What does it cost to align the spins of Pm¹⁸⁺?

Pm¹⁸⁺ (technetium-like promethium) has 43 electrons and a fixed nucleus, with H = Σᵢ(−½∇ᵢ² − 61/rᵢ) + W (continuum, nonrelativistic, atomic units), where W sums 1/rᵢⱼ over 903 pairs. Bound the lowest energy E(S) at total spin S = 1/2, 7/2, 13/2, 19/2, 27/2, 33/2, 41/2 and 43/2, and compare it with the ground state's, E₀.

Bounds, including those on the percentage cost of full polarization, are rounded outwards (lower ones down, upper ones up). Gaps and percentages come from the printed numbers.

The Hartree–Fock determinant [Kr] 4d⁷ ⁴F gives E₀ ≤ −9537. A multiplet of spin S or more has a component with 43/2 + S electrons up and 43/2 − S down, which fill levels separately. Without W, shell n holds n² of each at −1860.5/n²:

S | up, by shell | down, by shell | Σ 1/(2n²) | E(S) ≥
1/2 | 1 + 4 + 9 + 8 | 1 + 4 + 9 + 7 | 111/32 | −12908
7/2 | 1 + 4 + 9 + 11 | 1 + 4 + 9 + 4 | 111/32 | −12908
13/2 | 1 + 4 + 9 + 14 | 1 + 4 + 9 + 1 | 111/32 | −12908
19/2 | 1 + 4 + 9 + 16 + 1 | 1 + 4 + 7 | 767/225 | −12685
27/2 | 1 + 4 + 9 + 16 + 5 | 1 + 4 + 3 | 49/15 | −12156
33/2 | 1 + 4 + 9 + 16 + 8 | 1 + 4 | 79/25 | −11759
41/2 | 1 + 4 + 9 + 16 + 12 | 1 | 137/50 | −10196
43/2 | 1 + 4 + 9 + 16 + 13 | 0 | 113/50 | −8410

This already excludes S = 43/2 for the ground state. Smearing the 43 electrons to Gaussians of width s lowers their repulsion, and their difference from a screening charge (charges q shaped like exp(−r²/a²)) has a positive Coulomb energy. Dropping that square gives Onsager's inequality W ≥ Σᵢu(rᵢ) − D, with u(r) = maxₛ[Σq erf(r/√(a² + s²))/r − 1/(√(2π)s)] and D = ΣΣqq′/√(π(a² + a′²)). That leaves independent electrons, whose lowest levels we add up. In −½∇² − 61/r + u with no condition on the spin, (q, a) = (1.7, 0.024), (6.1, 0.07), (16.7, 0.19), (18.3, 0.51) gives D ≤ 2947.81 and, per electron, the lower bounds 1s² −1600.96, 2s² −270.30, 2p⁶ −258.59, 3s² −73.35, 3p⁶ −68.04, 3d¹⁰ −57.93, 4s² −27.14, 4p⁶ −24.97, 4d⁷ −21.04, so E₀ ≥ −6779.68 − 2947.81 ≥ −9728.

Refitting the screening for each S, and taking a determinant of that spin, brackets each excitation energy:

S | determinant | E(S) ≤ | E(S) ≥ | E(S) − E₀
1/2 | [Kr] 4d⁷ | −9536 | −9728 | 0 to 192
7/2 | [Kr] 4d⁵ 4f² | −9528 | −9718 | 0 to 200
13/2 | [Ar] 3d¹⁰ 4s² 4p³ 4d⁵ 4f⁵ | −9504 | −9692 | 0 to 224
19/2 | [Ar] 3d⁸ 4s 4p³ 4d⁵ 4f⁷ 5s | −9412 | −9592 | 0 to 316
27/2 | [Ne] 3s² 3p⁵ 3d⁵ 4s 4p³ 4d⁵ 4f⁷ 5s 5p³ 5d | −9211 | −9377 | 160 to 517
33/2 | [Ne] 3s 3p³ 3d⁵ 4s 4p³ 4d⁵ 4f⁷ 5s 5p³ 5d⁴ | −9018 | −9170 | 367 to 710
41/2 | 1s² 2s 2p³ 3s 3p³ 3d⁵ 4s 4p³ 4d⁵ 4f⁷ 5s 5p³ 5d⁵ 5f³ | −7919 | −8032 | 1505 to 1809
43/2 | 1s 2s 2p³ 3s 3p³ 3d⁵ 4s 4p³ 4d⁵ 4f⁷ 5s 5p³ 5d⁵ 5f⁴ | −6275 | −6366 | 3171 to 3453

Here are the certificates for four of these rows. For S = 19/2, (q, a) = (1.8, 0.025), (6.4, 0.073), (15.7, 0.2), (18.8, 0.52) and D ≤ 2827.29 (the unrounded sum of self-energies near 51.7, 224, 492, 271 and cross terms near 168, 158, 73.3, 533, 259, 598). For S = 27/2, (q, a) = (2.1, 0.026), (7.7, 0.082), (15.1, 0.24), (17.7, 0.62) and D ≤ 2581.46 (the unrounded sum of self-energies near 67.7, 288, 379, 202 and cross terms near 212, 148, 67.6, 517, 246, 454). For S = 41/2, (q, a) = (2.3, 0.029), (5.7, 0.1), (16.3, 0.29), (18.6, 0.76) and D ≤ 2018.57 (the unrounded sum of self-energies near 72.8, 130, 365, 182 and cross terms near 142, 145, 63.5, 342, 156, 421). For S = 43/2, (q, a) = (2, 0.041), (6.4, 0.12), (16.1, 0.31), (18.4, 0.77) and D ≤ 1891.02 (the unrounded sum of self-energies near 38.9, 136, 334, 175 and cross terms near 114, 116, 53.9, 350, 171, 403). Lower bounds on the filled levels:

subshell | S = 19/2 | S = 27/2 | S = 41/2 | S = 43/2
1s | 1↑ 1↓ −1607.88 | 1↑ 1↓ −1617.82 | 1↑ 1↓ −1665.17 | 1↑ −1690.46
2s | 1↑ 1↓ −275.49 | 1↑ 1↓ −285.26 | 1↑ −314.99 | 1↑ −323.55
2p | 3↑ 3↓ −264.09 | 3↑ 3↓ −274.10 | 3↑ −307.07 | 3↑ −317.50
3s | 1↑ 1↓ −75.91 | 1↑ 1↓ −82.29 | 1↑ −96.12 | 1↑ −98.99
3p | 3↑ 3↓ −70.76 | 3↑ 2↓ −77.40 | 3↑ −92.26 | 3↑ −95.53
3d | 5↑ 3↓ −61.06 | 5↑ −68.45 | 5↑ −85.30 | 5↑ −88.67
4s | 1↑ −28.02 | 1↑ −30.80 | 1↑ −36.28 | 1↑ −37.24
4p | 3↑ −25.86 | 3↑ −28.67 | 3↑ −34.36 | 3↑ −35.42
4d | 5↑ −21.94 | 5↑ −24.82 | 5↑ −30.83 | 5↑ −31.87
4f | 7↑ −16.97 | 7↑ −19.95 | 7↑ −25.93 | 7↑ −26.84
5s | 1↑ −14.00 | 1↑ −14.97 | 1↑ −16.81 | 1↑ −17.14
5p | empty | 3↑ −14.04 | 3↑ −15.90 | 3↑ −16.26
5d | empty | 1↑ −12.39 | 5↑ −14.24 | 5↑ −14.57
5f | empty | empty | 3↑ −12.04 | 4↑ −12.29

So E(19/2) ≥ −6764.23 − 2827.29 ≥ −9592, E(27/2) ≥ −6794.63 − 2581.46 ≥ −9377, E(41/2) ≥ −6012.79 − 2018.57 ≥ −8032 and E(43/2) ≥ −4474.10 − 1891.02 ≥ −6366. As −9377 > −9537, every ground state of Pm¹⁸⁺ has S ≤ 25/2. S = 19/2 is not excluded: its determinant is 125 above the best one, but its gap is 180. Between neighbouring rows the bounds prove E(19/2) < E(27/2), E(27/2) < E(33/2), E(33/2) < E(41/2) and E(41/2) < E(43/2).

Each gap, split by evaluating the steps in the determinant, against its exchange energy X (uncertified):

S | gap | smearing loss | dropped square | the rest | X | gap/X
1/2 | 192 | 84 | 105 | 3 | 203 | 0.95
7/2 | 190 | 83 | 105 | 2 | 203 | 0.94
13/2 | 188 | 81 | 104 | 3 | 204 | 0.92
19/2 | 180 | 78 | 100 | 2 | 202 | 0.89
27/2 | 166 | 71 | 93 | 2 | 194 | 0.86
33/2 | 152 | 65 | 85 | 2 | 192 | 0.79
41/2 | 113 | 46 | 65 | 2 | 176 | 0.64
43/2 | 91 | 33 | 56 | 2 | 161 | 0.57

From S = 1/2 to 43/2 the antiparallel pairs, which no Fermi hole keeps apart, go from 462 to 0, and the smearing loss from 41% to 20% of X. Full polarization costs between 33.2% and 35.5% of the total binding energy.